A quantum Hall bilayer at total filling 2/3 of graphene's N = 3 Landau level, with softened Coulomb repulsion

Spin-polarized electrons, half in each of two infinite planes, are confined to graphene's N = 3 Landau level, at total filling ν = 2/3, with no tunnelling. Lengths are in magnetic lengths ℓ, and energies in e²/ℓ. The Coulomb law is softened over a length 0.6. The pair potential is v(r) = 1/√(r² + 0.36), with transform v̂(k) = 2π exp(−0.6k)/k. The level's form factor is F = 1 − (5/4)x + (1/4)x² − (1/96)x³, with x = k². Between the layers it is v_o = v(√(r² + d²)), for separations d = 0.2, 0.6 and 1.5. We bound ε, the least interaction energy per particle less the uniform mean field, in this projected model.

Bounds are rounded outwards: lower ones and their terms down, and upper ones (the trial states' energies) up. Gaps and percentages come from the printed numbers.

A particle has on average aₘ ≥ 0 partners of relative angular momentum m in its own layer, and bₘ ≥ 0 in the other. The guiding centres Rⱼ have three nonnegative structure factors s = ⟨|Σⱼσⱼ exp(ik·Rⱼ)|²⟩/N, averaged over angles. In s₊, σ = 1 and the mean density's peak is removed; in s₋, σ = ±1 by layer; and in sₓ, σ flips the layer. With [f] = ∫s f exp(−x/2) dx, x = k² and Laguerre's Lₘ(x),

aₘ = 2/3 − 2(−1)ᵐ + ([Lₘ]₊ + [Lₘ]₋)/2, bₘ = 2/3 + ([Lₘ]₊ − [Lₘ]₋)/2, [Lₘ]ₓ = (−1)ᵐ(2 − bₘ).

The last relation holds because swapping a pair's labels is, by the statistics, swapping its positions. Likewise aₘ = 0 for even m. With U_± = F²(v̂ ± v̂_o)/(8π), ε = ε₀ + ([U₊]₊ + [U₋]₋)/2, where ε₀ = −½∫(U₊ + U₋) exp(−x/2) dx = −0.22249, rounded down. Since s ≥ 0, any W ≤ U has [W] ≤ [U], and any Y ≥ 0 has [Y] ≥ 0. A certificate is a W whose moment the constraints bound from below. Interval arithmetic proves each inequality for all x > 0.

d = 0.2.
W₊ = 0.000523L₀ − 0.0000005L₁ + 0.0002085L₂ + 0.000137L₃ + 0.0002735L₄ + 0.0002565L₅ + 0.000136L₆ + 0.00003L₇ = 0.001564 − 0.00423x + 0.0074955x²/2 − 0.007566x³/6 + 0.004646x⁴/24 − 0.0017025x⁵/120 + 0.000346x⁶/720 − 0.00003x⁷/5040 ≤ U₊
W₋ = 0.000509L₀ + 0.0000005L₁ + 0.0002015L₂ + 0.000139L₃ + 0.0002605L₄ + 0.0002565L₅ + 0.000136L₆ + 0.000031L₇ = 0.001534 − 0.004178x + 0.0074375x²/2 − 0.007551x³/6 + 0.004668x⁴/24 − 0.0017235x⁵/120 + 0.000353x⁶/720 − 0.000031x⁷/5040 ≤ U₋
Y = 0.000003L₀ − 0.000001L₁ + 0.000002L₂ − 0.000002L₃ + 0.000001L₄ − 0.000001L₇ = 0.000002 + 0.000006x − 0.000019x²/2 + 0.000033x³/6 − 0.000034x⁴/24 + 0.000021x⁵/120 − 0.000007x⁶/720 + 0.000001x⁷/5040 ≥ 0

x | 0.5 | 1 | 2 | 4 | 5.4 | 5.6 | 7 | 11.3
U₊ | 0.08702 | 0.00003 | 0.05034 | 0.03241 | 0.00052 | 0.00001 | 0.03184 | 0.2664
W₊ | 0.00024 | 6×10⁻⁷ | 0.00068 | 0.00080 | 0.00002 | −0.00001 | 0.00105 | 0.01565
U₋ | 0.00100 | 5×10⁻⁷ | 0.00116 | 0.00105 | 0.00002 | 2×10⁻⁷ | 0.00137 | 0.01452
W₋ | 0.00023 | −3×10⁻⁶ | 0.00067 | 0.00077 | 0.00001 | −0.00002 | 0.00106 | 0.01439
Y | 3×10⁻⁶ | 3×10⁻⁶ | 2×10⁻⁶ | 0.00001 | 0.00001 | 0.00001 | 0.00002 | 0.00036

So [W₊]₊ + [W₋]₋ − [Y]ₓ = 0.002776 − 0.003128ν + 0.000017b₀ + 0.000009b₂ + 0.000276a₃ + 0.000014b₄ + 0.000513a₅ + 0.000061a₇, and ε ≥ −0.22249 + 0.00034 = −0.22215.

d = 0.6.
W₊ = 0.003047L₀ − 0.0000005L₁ + 0.00119L₂ + 0.0008255L₃ + 0.0015875L₄ + 0.0014765L₅ + 0.000786L₆ + 0.000183L₇ = 0.009095 − 0.0245855x + 0.0435895x²/2 − 0.0440655x³/6 + 0.027165x⁴/24 − 0.0100355x⁵/120 + 0.002067x⁶/720 − 0.000183x⁷/5040 ≤ U₊
W₋ = 0.002951L₀ + 0.0000005L₁ + 0.001145L₂ + 0.0008275L₃ + 0.0014965L₄ + 0.0014765L₅ + 0.000786L₆ + 0.000184L₇ = 0.008867 − 0.0241455x + 0.0430255x²/2 − 0.0437385x³/6 + 0.027109x⁴/24 − 0.0100565x⁵/120 + 0.002074x⁶/720 − 0.000184x⁷/5040 ≤ U₋
Y = 0.000002L₀ − 0.000001L₁ + 0.000002L₂ − 0.000002L₃ + 0.000001L₄ − 0.000001L₇ = 0.000001 + 0.000006x − 0.000019x²/2 + 0.000033x³/6 − 0.000034x⁴/24 + 0.000021x⁵/120 − 0.000007x⁶/720 + 0.000001x⁷/5040 ≥ 0

x | 0.5 | 1 | 1.9 | 4 | 5.4 | 5.6 | 7 | 11.4
U₊ | 0.08093 | 0.00003 | 0.04013 | 0.02691 | 0.00042 | 5×10⁻⁶ | 0.02521 | 0.2027
W₊ | 0.00140 | 0.00001 | 0.00350 | 0.00472 | 0.00018 | −0.00003 | 0.00579 | 0.08811
U₋ | 0.00709 | 3×10⁻⁶ | 0.00681 | 0.00655 | 0.00012 | 1×10⁻⁶ | 0.00800 | 0.08039
W₋ | 0.00133 | −0.00001 | 0.00343 | 0.00449 | 0.00011 | −0.00006 | 0.00595 | 0.08027
Y | 2×10⁻⁶ | 2×10⁻⁶ | 1×10⁻⁶ | 5×10⁻⁶ | 0.00001 | 0.00001 | 0.00002 | 0.00038

So [W₊]₊ + [W₋]₋ − [Y]ₓ = 0.016014 − 0.01819ν + 0.000098b₀ + 0.000047b₂ + 0.001653a₃ + 0.000092b₄ + 0.002953a₅ + 0.000367a₇, and ε ≥ −0.22249 + 0.00194 = −0.22055.

d = 1.5.
W₊ = 0.005465L₀ − 0.000005L₁ + 0.002075L₂ + 0.001535L₃ + 0.002775L₄ + 0.002705L₅ + 0.00146L₆ + 0.000395L₇ = 0.016405 − 0.0449x + 0.080575x²/2 − 0.08271x³/6 + 0.052025x⁴/24 − 0.01976x⁵/120 + 0.004225x⁶/720 − 0.000395x⁷/5040 ≤ U₊
W₋ = 0.005395L₀ + 0.000005L₁ + 0.002045L₂ + 0.001545L₃ + 0.002725L₄ + 0.002685L₅ + 0.00147L₆ + 0.000405L₇ = 0.016275 − 0.04471x + 0.080435x²/2 − 0.08287x³/6 + 0.052375x⁴/24 − 0.02001x⁵/120 + 0.004305x⁶/720 − 0.000405x⁷/5040 ≤ U₋
Y = 0.00001L₀ − 0.00001L₁ + 0.00001L₂ − 0.00001L₃ + 0.00001L₄ + 0.00001L₆ − 0.00001L₇ = 0.00001 − 0.00001x − 0.00002x²/2 + 0.00012x³/6 − 0.00019x⁴/24 + 0.00015x⁵/120 − 0.00006x⁶/720 + 0.00001x⁷/5040 ≥ 0

x | 0.5 | 1 | 1.2 | 2 | 4.8 | 5.5 | 7 | 11.6
U₊ | 0.06547 | 0.00002 | 0.00392 | 0.03187 | 0.00522 | 0.00006 | 0.01773 | 0.1477
W₊ | 0.00243 | 0.00002 | 0.00082 | 0.00725 | 0.00290 | 0.00002 | 0.01088 | 0.1454
U₋ | 0.02255 | 0.00001 | 0.00198 | 0.01962 | 0.00420 | 0.00005 | 0.01547 | 0.1387
W₋ | 0.00238 | −0.00001 | 0.00080 | 0.00718 | 0.00280 | 0.00001 | 0.01094 | 0.1375
Y | 5×10⁻⁶ | 3×10⁻⁶ | 5×10⁻⁶ | 0.00002 | 0.00002 | 0.00002 | 0.00014 | 0.00201

So [W₊]₊ + [W₋]₋ − [Y]ₓ = 0.02814 − 0.03281ν + 0.00008b₀ + 0.00004b₂ + 0.00308a₃ + 0.00006b₄ + 0.00539a₅ + 0.00002b₅ + 0.0008a₇, and ε ≥ −0.22249 + 0.00313 = −0.21936.

Upper bounds come from Hartree–Fock states. In a coherent one every electron is in the layers' even superposition, and in a staggered one each layer has its own shifted copy of the pattern.

State | d = 0.2 | d = 0.6 | d = 1.5
coherent uniform occupation | −0.1473 | −0.1413 | −0.1273
coherent stripes | −0.2069 (period 6.6) | −0.1994 (period 6.6) | −0.1808 (period 6.6)
coherent triangular Wigner crystal | −0.2023 (of holes) | −0.1958 (of holes) | −0.1787 (of holes)
coherent triangular crystal of 2-particle bubbles | −0.2090 (of holes) | −0.2015 (of holes) | −0.1828 (of holes)
coherent triangular crystal of 3-particle bubbles | −0.2100 (of holes) | −0.2023 (of holes) | −0.1834 (of holes)
coherent triangular crystal of 4-particle bubbles | −0.2035 (of holes) | −0.1963 (of holes) | −0.1785 (of holes)
coherent triangular crystal of 5-particle bubbles | −0.1931 (of holes) | −0.1864 (of holes) | −0.1704 (of holes)
staggered stripes | −0.2052 (period 13) | −0.1940 (period 7.1) | −0.1940 (period 6.7)
staggered triangular Wigner crystal | −0.1897 | −0.1882 | −0.1856
staggered square Wigner crystal | −0.1946 | −0.1924 | −0.1884
staggered square crystal of 2-particle bubbles | −0.1965 | −0.1969 | −0.1977

Optimized lower bounds follow, first from the pair constraints up to a given m, and last with one group of them left out.

Constraints | d = 0.2 | d = 0.6 | d = 1.5 | Time
s ≥ 0 alone | −0.2225 | −0.2225 | −0.2225 | –
m ≤ 1 | −0.2225 | −0.2225 | −0.2225 | 0.2 s
m ≤ 3 | −0.2225 | −0.2225 | −0.2225 | 0.2 s
m ≤ 5 | −0.2224 | −0.2218 | −0.2215 | 0.2 s
m ≤ 7 | −0.2222 | −0.2206 | −0.2193 | 0.2 s
m ≤ 11 | −0.2221 | −0.2205 | −0.2192 | 0.4 s
m ≤ 15 | −0.2221 | −0.2204 | −0.2192 | 0.6 s
m ≤ 19 | −0.2221 | −0.2204 | −0.2192 | 0.8 s
m ≤ 19 without the statistics' zeros | −0.2221 | −0.2205 | −0.2192 | –
m ≤ 18 without aₘ ≥ 0 | −0.2225 | −0.2225 | −0.2225 | –
m ≤ 19 without bₘ ≥ 0 | −0.2222 | −0.2206 | −0.2192 | –
m ≤ 19 without sₓ ≥ 0 | −0.2221 | −0.2204 | −0.2192 | –

With gaps relative to the best trial energy:
At d = 0.2, −0.2221 ≤ ε ≤ −0.2100 (5.8%).
At d = 0.6, −0.2204 ≤ ε ≤ −0.2023 (8.9%).
At d = 1.5, −0.2192 ≤ ε ≤ −0.1977 (11%).

The first amplitudes at the relaxations' optima are uncertified, and 0 means under 0.0005.

m | 0 | 1 | 2 | 3 | 4 | 5 | 6 | 7
pseudopotential Vₘ in a layer | 0.390 | 0.326 | 0.305 | 0.283 | 0.267 | 0.247 | 0.226 | 0.207
d = 0.2, Vₘ across | 0.386 | 0.325 | 0.303 | 0.282 | 0.265 | 0.246 | 0.225 | 0.206
d = 0.2, aₘ | 0 | 1.67 | 0 | 0 | 0 | 0 | 0 | 0.82
d = 0.2, bₘ | 0 | 1.00 | 0 | 2.65 | 0 | 0.62 | 0.02 | 3.36
d = 0.6, Vₘ across | 0.364 | 0.313 | 0.291 | 0.271 | 0.254 | 0.237 | 0.219 | 0.202
d = 0.6, aₘ | 0 | 1.67 | 0 | 0 | 0 | 0 | 0 | 0
d = 0.6, bₘ | 0 | 0.97 | 0 | 2.76 | 0 | 0 | 2.03 | 1.48
d = 1.5, Vₘ across | 0.301 | 0.273 | 0.254 | 0.239 | 0.224 | 0.211 | 0.198 | 0.186
d = 1.5, aₘ | 0 | 1.62 | 0 | 0 | 0 | 0 | 0 | 0
d = 1.5, bₘ | 0 | 0.94 | 0.13 | 2.66 | 0 | 0 | 2.41 | 0.87